Proving the ground-state spin of a ring of 7 sites with bonds to first and second neighbours as a site energy varies

The seven sites have one orbital each, and the 14 bonds are 1–2–…–7, 1–3, 1–6, 1–7, 2–4, 2–7, 3–5, 4–6 and 5–7. The Hamiltonian is H = −t Σ hᵢⱼ + U Σ nᵢ↑nᵢ↓, where hᵢⱼ = Σσ (c†ᵢσ cⱼσ + h.c.) hops along a bond. Here t = 1 and U = 6, so energies are in units of t.

Let H(λ) be this Hamiltonian with the energy of sites 1, 2 and 3 raised by λ. E(S) is the finite model's lowest energy with eight electrons and total spin S. Which spin is lowest at each point of 0 ≤ λ ≤ 1.5?

Lower bounds are rounded down, intervals where the spin is proved are rounded inwards, and those that contain a crossing outwards. Percentages come from the printed intervals.

Values on a grid prove nothing in between, but each E is a minimum of functions linear in λ, and so is concave. It therefore lies above the chord through any two lower bounds, between their points, and below the straight line ⟨H(λ)⟩ of any one trial state, whose slope is that state's occupation of the shifted sites. The lower bounds below come from verified Cholesky factorizations (the numbers of multiplets are 490 for S = 0 and 588 for S = 1; 0.6 s in all), and the lines from the lowest state at each point, rounded upwards.

λ | E(0) ≥ | line above E(0) | E(1) ≥ | line above E(1) | other spins ≥
0 | 0.4506 | 0.4507 + 3.4419λ | 0.3362 | 0.3363 + 3.4286λ | 1.2927
0.8 | 3.0051 | 0.5399 + 3.0817λ | 3.0017 | 0.4103 + 3.2394λ | 3.9598
0.83 | 3.0975 | 0.5441 + 3.0765λ | 3.0988 | 0.4157 + 3.2329λ | 4.0577
1.5 | 5.1240 | 0.6595 + 2.9764λ | 5.2177 | 0.5756 + 3.0948λ | 6.1871

The lines above E(1) from λ = 0 and 0.8 meet at λ ≈ 0.39112, at a height of 1.6773. The nearest rival chord, under E(0), is at 1.6995 there and clears both ends too, so S = 1 on that whole interval. Between λ = 0.8 and 0.83, the chord under E(0) minus the line 0.4103 + 3.2394λ above E(1) goes from 0.00328 to −0.001502, which gives S = 1 from 0.8 up to 0.8205. Between λ = 0.83 and 0.8, the chord under E(1) minus the line 0.5441 + 3.0765λ above E(0) goes from 0.001205 to −0.0036, which gives S = 0 from 0.83 down to 0.8225. The points were chosen one at a time, each near the middle of a long stretch that was still open. Using every interval's chords and the lines from its two ends, they decide this much:

point added | proved | share of the range left open
0 and 1.5 | S = 1 on (0, 0.36); S = 0 on (1.17, 1.5) | 54%
0.8 | S = 1 on (0, 0.815); S = 0 on (0.843, 1.5) | 1.9%
0.83 | S = 1 on (0, 0.8205); S = 0 on (0.8225, 1.5) | 0.13%

The triplet and the singlet cross somewhere in 0.8205 ≤ λ ≤ 0.8225. At λ = 0.83 their lines' slopes are 3.2329 and 3.0765, so raising λ favours the singlet.